A massless particle in a hollow exponential well in two dimensions: local-energy bounds for a nonlocal operator

In the continuum in two dimensions (ħ = c = 1), H = |p| + V(r), where |p| = √(−∇²) and V = −8r e^(−r). Bound the lowest level E for m = 0, |m| = 1 and |m| = 3. Gaps are relative to the binding energy.

Bounds are rounded outwards (lower ones down, upper ones up). Gaps come from the printed numbers.

Dividing out r^|m| turns each sector into the radial problem in D = 2 + 2|m| dimensions. The kernel of |p| is negative off the diagonal, so Barta's inequality survives: E ≥ inf L, with L = V + (|p|ψ)/ψ, for any positive ψ. Take ψ = z^h Q(z), with z = a²/(a² + r²), h = (D + 1)/2 and a polynomial Q. Since z^h is the Poisson kernel, |p| acts on it by a derivative in a, and further derivatives give |p|z^(h+j) = z^h Tⱼ(z)/a, with T₀ = 2hz − 1 and Tⱼ₊₁ = Tⱼ + [Tⱼ/2 − (1 − z)(hTⱼ + zTⱼ′)]/(h + j). For each number of terms, a is chosen anew and linear programs choose Q, which is rounded to integers, and interval arithmetic proves each infimum. The tables show L at a few radii, the Ritz upper bound from the same functions, and the gap between the two bounds.

For m = 0, D = 2, and the recursion starts with T₀ = −1 + 3z, T₁ = −1/3 − 2z + 5z², T₂ = −1/5 − 3z/5 − 3z² + 7z³ and T₃ = −1/7 − 12z/35 − 6z²/7 − 4z³ + 9z⁴.
- a = 2 and Q = 1 give L = V + (−1 + 3z)/2 ≥ −2.29, tightest at r ≈ 1.2. This ψ has ⟨|p|⟩ = 1/2 and ⟨V⟩ ≈ −2.2736.
- a = 1.2 and Q = 6 − 5z give L = V + (−65 + 420z − 375z²)/(18Q) ≥ −2.11, tightest at r ≈ 1.4.
- a = 1.5 and Q = 7 + 11z − 15z² give L = V + (−46 + 48z + 600z² − 630z³)/(9Q) ≥ −2.06, tightest at r ≈ 1.4.
- a = 2 and Q = 2 + 3z + 65z² − 63z³ give L = V + (−35 − 87z − 630z² + 3535z³ − 2835z⁴)/(10Q) ≥ −1.949, tightest at r ≈ 0.45 and 1.5.
- a = 2 and Q = 8 − 52z + 292z² − 383z³ + 190z⁴ − 44z⁵ give L ≥ −1.934, tightest at r ≈ 0.61 and 1.4.
terms | L(0.25) | L(0.8) | L(1.5) | L(3) | L(8) | lower | upper | gap | lower bound's time
1 | −0.58 | −2.08 | −2.22 | −1.23 | −0.43 | −2.29 | −1.773 | 27% | 8 ms
2 | −1.88 | −1.87 | −2.10 | −1.34 | −0.55 | −2.11 | −1.868 | 13% | 0.3 s
3 | −1.92 | −1.88 | −2.05 | −1.42 | −0.68 | −2.06 | −1.913 | 7.7% | 0.3 s
4 | −1.833 | −1.912 | −1.948 | −1.800 | −1.764 | −1.949 | −1.9193 | 1.5% | 0.4 s
6 | −1.714 | −1.928 | −1.933 | −1.929 | −0.968 | −1.934 | −1.9193 | 0.77% | 0.5 s
With up to eight terms Ritz reaches −1.9194, which leaves a gap of 0.76% of the binding energy, itself about 1.92.

For |m| = 1, D = 4, and the recursion starts with T₀ = −1 + 5z, T₁ = −1/5 − 2z + 7z², T₂ = −3/35 − 3z/7 − 3z² + 9z³ and T₃ = −1/21 − 4z/21 − 2z²/3 − 4z³ + 11z⁴.
- a = 2 and Q = 1 give L = V + (−1 + 5z)/2 ≥ −1.59, tightest at r ≈ 1.4. This ψ has ⟨|p|⟩ = 1 and ⟨V⟩ ≈ −2.3038.
- a = 1.5 and Q = 7 − 6z give L = V + (−58 + 470z − 420z²)/(15Q) ≥ −1.48, tightest at r ≈ 0.30 and 1.5.
- a = 1.2 and Q = 10 − 18z + 9z² give L = V + (−251 + 2875z − 5355z² + 2835z³)/(42Q) ≥ −1.456, tightest at r ≈ 1.6.
- a = 2 and Q = 3 + 22z + 26z² − 43z³ give L = V + (−796 − 3355z + 10990z² + 42630z³ − 49665z⁴)/(210Q) ≥ −1.406, tightest at r ≈ 1.6.
- a = 2 and Q = 71 − 442z + 3072z² − 4920z³ + 3109z⁴ − 791z⁵ give L ≥ −1.3714, tightest at r ≈ 0.75 and 1.6.
terms | L(0.3) | L(0.8) | L(2) | L(4) | L(8) | lower | upper | gap | lower bound's time
1 | 0.17 | −1.22 | −1.42 | −0.59 | −0.37 | −1.59 | −1.303 | 21% | 7 ms
2 | −1.47 | −1.35 | −1.38 | −0.65 | −0.44 | −1.48 | −1.337 | 10% | 0.2 s
3 | −0.048 | −1.417 | −1.405 | −0.721 | −0.493 | −1.456 | −1.3536 | 7.5% | 0.2 s
4 | −1.323 | −1.364 | −1.379 | −1.037 | −1.052 | −1.406 | −1.3682 | 2.8% | 0.3 s
6 | −1.161 | −1.3710 | −1.3698 | −1.3241 | −0.762 | −1.3714 | −1.36849 | 0.21% | 0.4 s
With up to eight terms Ritz reaches −1.36850, which leaves a gap of 0.21% of the binding energy, itself about 1.37.

For |m| = 3, D = 8, and the recursion starts with T₀ = −1 + 9z, T₁ = −1/9 − 2z + 11z², T₂ = −1/33 − 3z/11 − 3z² + 13z³ and T₃ = −5/429 − 12z/143 − 6z²/13 − 4z³ + 15z⁴.
- a = 2.5 and Q = 1 give L = V + (−2 + 18z)/5 ≥ −0.44, tightest at r ≈ 1.5. This ψ has ⟨|p|⟩ = 8/5 and ⟨V⟩ ≈ −1.8655.
- a = 3 and Q = 5 − 21z + 48z² give L = V + (−136 + 2439z − 12375z² + 20592z³)/(99Q) ≥ −0.329, tightest at r ≈ 1.8 and 3.5.
- a = 2.5 and Q = 10 − 39z + 99z² − 64z³ give L = V + (−6796 + 125586z − 597564z² + 1323894z³ − 823680z⁴)/(2145Q) ≥ −0.318, tightest at r ≈ 2.4 and ∞.
- a = 2.5 and Q = 54 − 330z + 1280z² − 1869z³ + 1380z⁴ − 477z⁵ give L ≥ −0.3002, tightest at r ≈ 1.7 and 3.0.
- With two terms the search removed under 15% of the error, so no bound is listed.
terms | L(0.4) | L(1.2) | L(2.5) | L(5) | L(12) | lower | upper | gap | lower bound's time
1 | 0.965 | −0.366 | −0.242 | 0.050 | −0.251 | −0.44 | −0.2655 | 59% | 10 ms
3 | 1.094 | −0.223 | −0.314 | −0.181 | −0.081 | −0.329 | −0.2951 | 11% | 0.3 s
4 | −0.058 | −0.301 | −0.316 | 0.035 | −0.138 | −0.318 | −0.2971 | 7.0% | 0.4 s
6 | −0.1422 | −0.2979 | −0.2982 | −0.1194 | −0.1198 | −0.3002 | −0.29719 | 1.0% | 0.6 s
With up to eight terms Ritz reaches −0.29719, which leaves a gap of 1.0% of the binding energy, itself about 0.298.

The step from m = 0 to |m| = 1 is between 0.548 and 0.566.